Can one electron bind five equal nuclei as an irregular cluster? Bounding the critical charge with a few certificates

An electron moves around these fixed nuclei, whose positions in bohr are R times these (x, y, z):
  1: charge 1 at (−0.2, −0.3, −0.2)
  2: charge 1 at (−1.1, 0, 0)
  3: charge 1 at (0.5, 0.3, −0.4)
  4: charge 1 at (0.3, 0.7, 0.3)
  5: charge 1 at (0.5, −0.6, 0.3)
E(R) is the ground-state energy. In atomic units, without the constant repulsion between the nuclei, H = −∇²/2 + V, where V is the sum over the nuclei of −(charge)/(distance from the nucleus). Write Δ for ∇².

The nuclei repel with an energy C/R, where C, the sum of their inverse distances at R = 1, is just over 8.647. If every nucleus has charge Z ≤ 2 instead, and all distances are divided by Z, the total energy is Z²(E(R) + ZC/R). An atom and bare nuclei far apart have −Z²/2. So the shape is bound only if
  ZC < −R(E(R) + 1/2).
Variational calculations with many Gaussians find the right side largest near R = 2.7, where E ≈ −2.1155 makes it 4.362 (computed). So the condition can be met up to about Z = 0.504. The task is to prove, without a basis set, that the right side is at most K = 4.5 for every R up to 10.

A few values of R are enough. With lengths in units of R, R²H is the kinetic energy plus R times a fixed potential, so R²E(R) is a minimum of linear functions of R. It is therefore concave, and lies above its chords. It is 0 at R = 0. The claim is that it lies above the parabola −R²/2 − KR. If a proved bound E ≥ e puts it above by a margin
  m = R²(1/2 + e) + KR,
call √(2m) that point's radius. The chord between two points R₁ < R₂ stays above the parabola if R₂ − R₁ is at most the sum of their radii, since the tangent from each point touches the parabola one radius away. So it is enough to cover the range from 0 to 10 with intervals of these radii, the last of them centred at 10 or beyond.

The local energy of φ = exp(−S) is
  W = Hφ/φ = V + ΔS/2 − |∇S|²/2.
For any state ψ, integration by parts gives ⟨ψ|H − W|ψ⟩ = ∫|∇ψ − ψ∇φ/φ|²/2 ≥ 0, so E ≥ inf W (Barta's inequality). Here S must be finite inside the region. It may have cusps, but no kink across a surface, which would add a delta function to W. “Proved” means that W ≥ the bound was verified for all configurations by interval arithmetic on boxes, with 1/r as a coordinate far away, and with each pole bounded through its coefficient. Proved bounds on E, and their radii, are rounded down.

Terms that are alike share a coefficient, and are written as sums:
  Σ is over all the nuclei
  Σ_A is over nucleus 1
  Σ_B is over nucleus 2
  Σ_C is over nucleus 3
  Σ_D is over nucleus 4
  Σ_F is over nucleus 5
  Σ_L is over the pair (1, 5), 0.91R apart
  Σ_N is over the pair (1, 3), 0.94R apart
  Σ_O is over the pair (3, 5), 1.1R apart
  Σ_P is over the pair (1, 4), 1.2R apart
Inside a sum, a is the electron's distance from the first nucleus and b from the second. So |∇a| = 1 and Δa = 2/a, and c = ∇a·∇b is the cosine of the angle between the directions to the two nuclei. Also r² = x² + y² + z².

Each new term in S comes from a scan of simple ones, with constants sized from the charges and the variational calculation at that R. Every candidate in turn is added, with all the coefficients roughly optimized, and one is picked by how much of the gap to the computed E it closes, with a penalty for its length. The other candidates shown are sampled afterwards, favouring those that gain, but leaving out any that beat it or nearly tie.

Round 1. Try R = 0.8. There E ≈ −4.99 (computed), which would allow a radius of 1.2. With only the terms Σ_A(a), Σ_B(a), Σ_C(a), Σ_D(a) and Σ_F(a), S loses too much of the margin. Try about 110 candidates for another term, including these:
  term | best bound | radius
  ln(Σ_A(exp(−0.5a)) + Σ_B(exp(−0.5a)) + Σ_C(exp(−0.5a)) + 0.7 Σ_D(exp(−0.5a)) + Σ_F(exp(−0.5a))) | −5.29 | 1.0
  ln(Σ_A(exp(−0.8a)) + Σ_B(exp(−0.8a)) + Σ_C(exp(−0.8a)) + Σ_D(exp(−0.8a)) + 0.7 Σ_F(exp(−0.8a))) | −5.26 | 1.1
  ln(Σ_A(exp(−0.5a)) + Σ_B(exp(−0.5a)) + Σ_C(exp(−0.5a)) + 1.5 Σ_D(exp(−0.5a)) + Σ_F(exp(−0.5a))) | −5.29 | 1.0
  ln(Σ(exp(−1.2a))) | −5.18 | 1.1
Keep ln(Σ(exp(−1.2a))).
With S = 0.2 Σ_A(a) + 0.1 Σ_C(a) + 0.05 Σ_D(a) + 0.07 Σ_F(a) − 1.9 ln(Σ(exp(−1.2a))), E ≥ −5.23 is proved.
So m = 0.8²(1/2 − 5.23) + 4.5×0.8 ≈ 0.573, and the radius is at least 1.07, which reaches from 0 to 1.87. The intervals now reach R = 1.87.

Round 2. Step beyond the intervals by about the last radius, and try R = 2.8. There E ≈ −2.058 (computed), which would allow a radius of 0.88. The terms so far give at best −2.185 (computed), which loses too much of the margin. Try about 360 candidates for another term, including these:
  term | best bound | radius
  Σ_P(a/(5 + b)) | −2.183 | none
  ln(1.5 Σ_A(exp(−0.8a)) + Σ_B(exp(−0.8a)) + Σ_C(exp(−0.8a)) + Σ_D(exp(−0.8a)) + Σ_F(exp(−0.8a))) | −2.143 | none
  ln(Σ_A(exp(−0.8a)) + 0.5 Σ_B(exp(−0.8a)) + Σ_C(exp(−0.8a)) + Σ_D(exp(−0.8a)) + Σ_F(exp(−0.8a))) | −2.155 | none
  ln(0.5 Σ_A(exp(−0.8a)) + Σ_B(exp(−0.8a)) + Σ_C(exp(−0.8a)) + Σ_D(exp(−0.8a)) + Σ_F(exp(−0.8a))) | −2.184 | none
Keep ln(1.5 Σ_A(exp(−0.8a)) + Σ_B(exp(−0.8a)) + Σ_C(exp(−0.8a)) + Σ_D(exp(−0.8a)) + Σ_F(exp(−0.8a))). That is still too low, so try about 350 candidates for another term, including these:
  term | best bound | radius
  ln(Σ(1/(0.5 + a)²)) | −2.136 | none
  ln(Σ_A(exp(−1.2a)) + Σ_B(exp(−1.2a)) + Σ_C(exp(−1.2a)) + 0.5 Σ_D(exp(−1.2a)) + Σ_F(exp(−1.2a))) | −2.143 | none
  ln(Σ(1/(3 + a)²)) | −2.126 | none
  Σ_N(1/(a + b)) | −2.131 | none
Keep ln(Σ(1/(3 + a)²)). That is still too low, so try about 330 candidates for another term, including these:
  term | best bound | radius
  ln(Σ_A(exp(−a)) + 2 Σ_B(exp(−a)) + Σ_C(exp(−a)) + Σ_D(exp(−a)) + Σ_F(exp(−a))) | −2.125 | none
  ln(Σ_A(exp(−a)) + 0.5 Σ_B(exp(−a)) + Σ_C(exp(−a)) + Σ_D(exp(−a)) + Σ_F(exp(−a))) | −2.115 | none
  Σ_A(√(5 + a²)) | −2.125 | none
  Σ_P(ln(2 + (a − b)²)) | −2.117 | none
Keep ln(Σ_A(exp(−a)) + 0.5 Σ_B(exp(−a)) + Σ_C(exp(−a)) + Σ_D(exp(−a)) + Σ_F(exp(−a))). That is still too low, so try about 330 candidates for another term, including these:
  term | best bound | radius
  ln(Σ_A(exp(−1.2a)) + Σ_B(exp(−1.2a)) + 0.5 Σ_C(exp(−1.2a)) + Σ_D(exp(−1.2a)) + Σ_F(exp(−1.2a))) | −2.109 | none
  ln(Σ_A(exp(−1.2a)) + Σ_B(exp(−1.2a)) + Σ_C(exp(−1.2a)) + Σ_D(exp(−1.2a)) + 0.5 Σ_F(exp(−1.2a))) | −2.105 | 0.18
  Σ_O((a − b)²/(a + b)²) | −2.115 | none
Keep ln(Σ_A(exp(−1.2a)) + Σ_B(exp(−1.2a)) + Σ_C(exp(−1.2a)) + Σ_D(exp(−1.2a)) + 0.5 Σ_F(exp(−1.2a))). That is still too low, so try about 330 candidates for another term, including these:
  term | best bound | radius
  z/(5 + r²)² | −2.100 | 0.33
  Σ_L((a − b)²) | −2.104 | 0.22
  1/Σ(a) | −2.105 | 0.18
  Σ_P(ln(5 + (a − b)²)) | −2.099 | 0.36
Keep Σ_P(ln(5 + (a − b)²)). That still loses over half of the margin, but S has reached its limit of 11 terms.
With S = −0.003 Σ_A(a) + 0.074 Σ_B(a) + 0.1 Σ_C(a) + 0.043 Σ_D(a) + 0.08 Σ_F(a) + 1.07 ln(Σ(exp(−1.2a))) − 1.6 ln(1.5 Σ_A(exp(−0.8a)) + Σ_B(exp(−0.8a)) + Σ_C(exp(−0.8a)) + Σ_D(exp(−0.8a)) + Σ_F(exp(−0.8a))) + 0.8 ln(Σ(1/(3 + a)²)) − 1.2 ln(Σ_A(exp(−a)) + 0.5 Σ_B(exp(−a)) + Σ_C(exp(−a)) + Σ_D(exp(−a)) + Σ_F(exp(−a))) − 0.4 ln(Σ_A(exp(−1.2a)) + Σ_B(exp(−1.2a)) + Σ_C(exp(−1.2a)) + Σ_D(exp(−1.2a)) + 0.5 Σ_F(exp(−1.2a))) + 0.05 Σ_P(ln(5 + (a − b)²)), E ≥ −2.102 is proved.
So m = 2.8²(1/2 − 2.102) + 4.5×2.8 ≈ 0.0403, and the radius is at least 0.28, which reaches from 2.52 to 3.08. That leaves a hole between 1.87 and 2.52.

Round 3. Try R = 2.2, inside the hole. There E ≈ −2.471 (computed), which would allow a radius of 0.85. The terms so far lose over half of the margin, but S has reached its limit of 11 terms.
With S = −0.055 Σ_A(a) + 0.08 Σ_B(a) + 0.08 Σ_C(a) + 0.016 Σ_D(a) + 0.078 Σ_F(a) + 1.329 ln(Σ(exp(−1.2a))) − 1.8 ln(1.5 Σ_A(exp(−0.8a)) + Σ_B(exp(−0.8a)) + Σ_C(exp(−0.8a)) + Σ_D(exp(−0.8a)) + Σ_F(exp(−0.8a))) + ln(Σ(1/(3 + a)²)) − 1.6 ln(Σ_A(exp(−a)) + 0.5 Σ_B(exp(−a)) + Σ_C(exp(−a)) + Σ_D(exp(−a)) + Σ_F(exp(−a))) − 0.5 ln(Σ_A(exp(−1.2a)) + Σ_B(exp(−1.2a)) + Σ_C(exp(−1.2a)) + Σ_D(exp(−1.2a)) + 0.5 Σ_F(exp(−1.2a))) + 0.07 Σ_P(ln(5 + (a − b)²)), E ≥ −2.519 is proved.
So m = 2.2²(1/2 − 2.519) + 4.5×2.2 ≈ 0.128, and the radius is at least 0.5, which reaches from 1.7 to 2.7. The intervals now reach R = 3.08.

Round 4. Step beyond the intervals by about the last radius, and try R = 3.5. There E ≈ −1.735 (computed), which would allow a radius of 1.1. The terms so far lose over half of the margin, but S has reached its limit of 11 terms.
With S = 0.01 Σ_A(a) + 0.06 Σ_B(a) + 0.085 Σ_C(a) + 0.05 Σ_D(a) + 0.07 Σ_F(a) + 0.91 ln(Σ(exp(−1.2a))) − 1.6 ln(1.5 Σ_A(exp(−0.8a)) + Σ_B(exp(−0.8a)) + Σ_C(exp(−0.8a)) + Σ_D(exp(−0.8a)) + Σ_F(exp(−0.8a))) + 0.6 ln(Σ(1/(3 + a)²)) − 0.9 ln(Σ_A(exp(−a)) + 0.5 Σ_B(exp(−a)) + Σ_C(exp(−a)) + Σ_D(exp(−a)) + Σ_F(exp(−a))) − 0.3 ln(Σ_A(exp(−1.2a)) + Σ_B(exp(−1.2a)) + Σ_C(exp(−1.2a)) + Σ_D(exp(−1.2a)) + 0.5 Σ_F(exp(−1.2a))) + 0.05 Σ_P(ln(5 + (a − b)²)), E ≥ −1.783 is proved.
So m = 3.5²(1/2 − 1.783) + 4.5×3.5 ≈ 0.0333, and the radius is at least 0.25, which reaches from 3.25 to 3.75. That leaves a hole between 3.08 and 3.25.

Round 5. Try R = 3.17, inside the hole. There E ≈ −1.871 (computed), which would allow a radius of 0.99. The terms so far lose over half of the margin, but S has reached its limit of 11 terms.
With S = −0.001 Σ_A(a) + 0.07 Σ_B(a) + 0.097 Σ_C(a) + 0.043 Σ_D(a) + 0.08 Σ_F(a) + 0.93 ln(Σ(exp(−1.2a))) − 1.7 ln(1.5 Σ_A(exp(−0.8a)) + Σ_B(exp(−0.8a)) + Σ_C(exp(−0.8a)) + Σ_D(exp(−0.8a)) + Σ_F(exp(−0.8a))) + 0.7 ln(Σ(1/(3 + a)²)) − 0.9 ln(Σ_A(exp(−a)) + 0.5 Σ_B(exp(−a)) + Σ_C(exp(−a)) + Σ_D(exp(−a)) + Σ_F(exp(−a))) − 0.34 ln(Σ_A(exp(−1.2a)) + Σ_B(exp(−1.2a)) + Σ_C(exp(−1.2a)) + Σ_D(exp(−1.2a)) + 0.5 Σ_F(exp(−1.2a))) + 0.05 Σ_P(ln(5 + (a − b)²)), E ≥ −1.916 is proved.
So m = 3.17²(1/2 − 1.916) + 4.5×3.17 ≈ 0.0358, and the radius is at least 0.26, which reaches from 2.91 to 3.43. The intervals now reach R = 3.75.

Round 6. Step beyond the intervals by about the last radius, and try R = 4. There E ≈ −1.569 (computed), which would allow a radius of 1.3. The terms so far lose over half of the margin, but S has reached its limit of 11 terms.
With S = 0.023 Σ_A(a) + 0.06 Σ_B(a) + 0.076 Σ_C(a) + 0.05 Σ_D(a) + 0.07 Σ_F(a) + 0.93 ln(Σ(exp(−1.2a))) − 1.3 ln(1.5 Σ_A(exp(−0.8a)) + Σ_B(exp(−0.8a)) + Σ_C(exp(−0.8a)) + Σ_D(exp(−0.8a)) + Σ_F(exp(−0.8a))) + 0.4 ln(Σ(1/(3 + a)²)) − ln(Σ_A(exp(−a)) + 0.5 Σ_B(exp(−a)) + Σ_C(exp(−a)) + Σ_D(exp(−a)) + Σ_F(exp(−a))) − 0.3 ln(Σ_A(exp(−1.2a)) + Σ_B(exp(−1.2a)) + Σ_C(exp(−1.2a)) + Σ_D(exp(−1.2a)) + 0.5 Σ_F(exp(−1.2a))) + 0.04 Σ_P(ln(5 + (a − b)²)), E ≥ −1.618 is proved.
So m = 4²(1/2 − 1.618) + 4.5×4 ≈ 0.112, and the radius is at least 0.47, which reaches from 3.53 to 4.47. The intervals now reach R = 4.47.

Round 7. Step beyond the intervals by about the last radius, and try R = 4.9. There E ≈ −1.353 (computed), which would allow a radius of 1.8. The terms so far lose over half of the margin, but S has reached its limit of 11 terms.
With S = 0.03 Σ_A(a) + 0.05 Σ_B(a) + 0.06 Σ_C(a) + 0.05 Σ_D(a) + 0.07 Σ_F(a) + 0.63 ln(Σ(exp(−1.2a))) − 1.5 ln(1.5 Σ_A(exp(−0.8a)) + Σ_B(exp(−0.8a)) + Σ_C(exp(−0.8a)) + Σ_D(exp(−0.8a)) + Σ_F(exp(−0.8a))) + 0.3 ln(Σ(1/(3 + a)²)) − 0.5 ln(Σ_A(exp(−a)) + 0.5 Σ_B(exp(−a)) + Σ_C(exp(−a)) + Σ_D(exp(−a)) + Σ_F(exp(−a))) − 0.2 ln(Σ_A(exp(−1.2a)) + Σ_B(exp(−1.2a)) + Σ_C(exp(−1.2a)) + Σ_D(exp(−1.2a)) + 0.5 Σ_F(exp(−1.2a))) + 0.04 Σ_P(ln(5 + (a − b)²)), E ≥ −1.413 is proved.
So m = 4.9²(1/2 − 1.413) + 4.5×4.9 ≈ 0.129, and the radius is at least 0.5, which reaches from 4.4 to 5.4. The intervals now reach R = 5.4.

Round 8. Step beyond the intervals by about the last radius, and try R = 5.8. There E ≈ −1.207 (computed), which would allow a radius of 2.2. The terms so far lose over half of the margin, but S has reached its limit of 11 terms.
With S = 0.026 Σ_A(a) + 0.04 Σ_B(a) + 0.04 Σ_C(a) + 0.03 Σ_D(a) + 0.05 Σ_F(a) + 0.5 ln(Σ(exp(−1.2a))) − 1.7 ln(1.5 Σ_A(exp(−0.8a)) + Σ_B(exp(−0.8a)) + Σ_C(exp(−0.8a)) + Σ_D(exp(−0.8a)) + Σ_F(exp(−0.8a))) + 0.1 ln(Σ(1/(3 + a)²)) − 0.07 ln(Σ_A(exp(−a)) + 0.5 Σ_B(exp(−a)) + Σ_C(exp(−a)) + Σ_D(exp(−a)) + Σ_F(exp(−a))) − 0.2 ln(Σ_A(exp(−1.2a)) + Σ_B(exp(−1.2a)) + Σ_C(exp(−1.2a)) + Σ_D(exp(−1.2a)) + 0.5 Σ_F(exp(−1.2a))) + 0.03 Σ_P(ln(5 + (a − b)²)), E ≥ −1.252 is proved.
So m = 5.8²(1/2 − 1.252) + 4.5×5.8 ≈ 0.803, and the radius is at least 1.26, which reaches from 4.54 to 7.06. The intervals now reach R = 7.06.

Round 9. Step beyond the intervals by about the last radius, and try R = 8. There E ≈ −1.003 (computed), which would allow a radius of 2.8.
With S = 0.03 Σ_A(a) + 0.006 Σ_B(a) + 0.012 Σ_C(a) + 0.02 Σ_D(a) + 0.01 Σ_F(a) − 0.07 ln(Σ(exp(−1.2a))) − 2.2 ln(1.5 Σ_A(exp(−0.8a)) + Σ_B(exp(−0.8a)) + Σ_C(exp(−0.8a)) + Σ_D(exp(−0.8a)) + Σ_F(exp(−0.8a))) − 0.08 ln(Σ(1/(3 + a)²)) + ln(Σ_A(exp(−a)) + 0.5 Σ_B(exp(−a)) + Σ_C(exp(−a)) + Σ_D(exp(−a)) + Σ_F(exp(−a))) − 0.1 ln(Σ_A(exp(−1.2a)) + Σ_B(exp(−1.2a)) + Σ_C(exp(−1.2a)) + Σ_D(exp(−1.2a)) + 0.5 Σ_F(exp(−1.2a))) + 0.03 Σ_P(ln(5 + (a − b)²)), E ≥ −1.03 is proved.
So m = 8²(1/2 − 1.03) + 4.5×8 ≈ 2.08, and the radius is at least 2.03, which reaches from 5.97 to 10.03. The intervals now reach R = 10.03.

Round 10. The end of the range needs a certificate of its own, so try R = 10. There E ≈ −0.901 (computed), which would allow a radius of 3.1.
With S = 0.01 Σ_A(a) + 0.003 Σ_B(a) + 0.004 Σ_C(a) + 0.01 Σ_D(a) + 0.008 Σ_F(a) − 0.1 ln(Σ(exp(−1.2a))) − 2 ln(1.5 Σ_A(exp(−0.8a)) + Σ_B(exp(−0.8a)) + Σ_C(exp(−0.8a)) + Σ_D(exp(−0.8a)) + Σ_F(exp(−0.8a))) − 0.1 ln(Σ(1/(3 + a)²)) + ln(Σ_A(exp(−a)) + 0.5 Σ_B(exp(−a)) + Σ_C(exp(−a)) + Σ_D(exp(−a)) + Σ_F(exp(−a))) − 0.2 ln(Σ_A(exp(−1.2a)) + Σ_B(exp(−1.2a)) + Σ_C(exp(−1.2a)) + Σ_D(exp(−1.2a)) + 0.5 Σ_F(exp(−1.2a))) + 0.04 Σ_P(ln(5 + (a − b)²)), E ≥ −0.919 is proved.
So m = 10²(1/2 − 0.919) + 4.5×10 ≈ 3.10, and the radius is at least 2.48, which reaches from 7.52 to 12.48. The intervals now reach R = 12.48.

These 10 certificates prove E(R) ≥ −1/2 − 4.5/R for all R ≤ 10. So at none of those sizes can one electron bind this shape if 0.521 ≤ Z ≤ 2, where the lower end is just over K/C. In particular, H₅⁴⁺ is not bound in this shape at any of these sizes.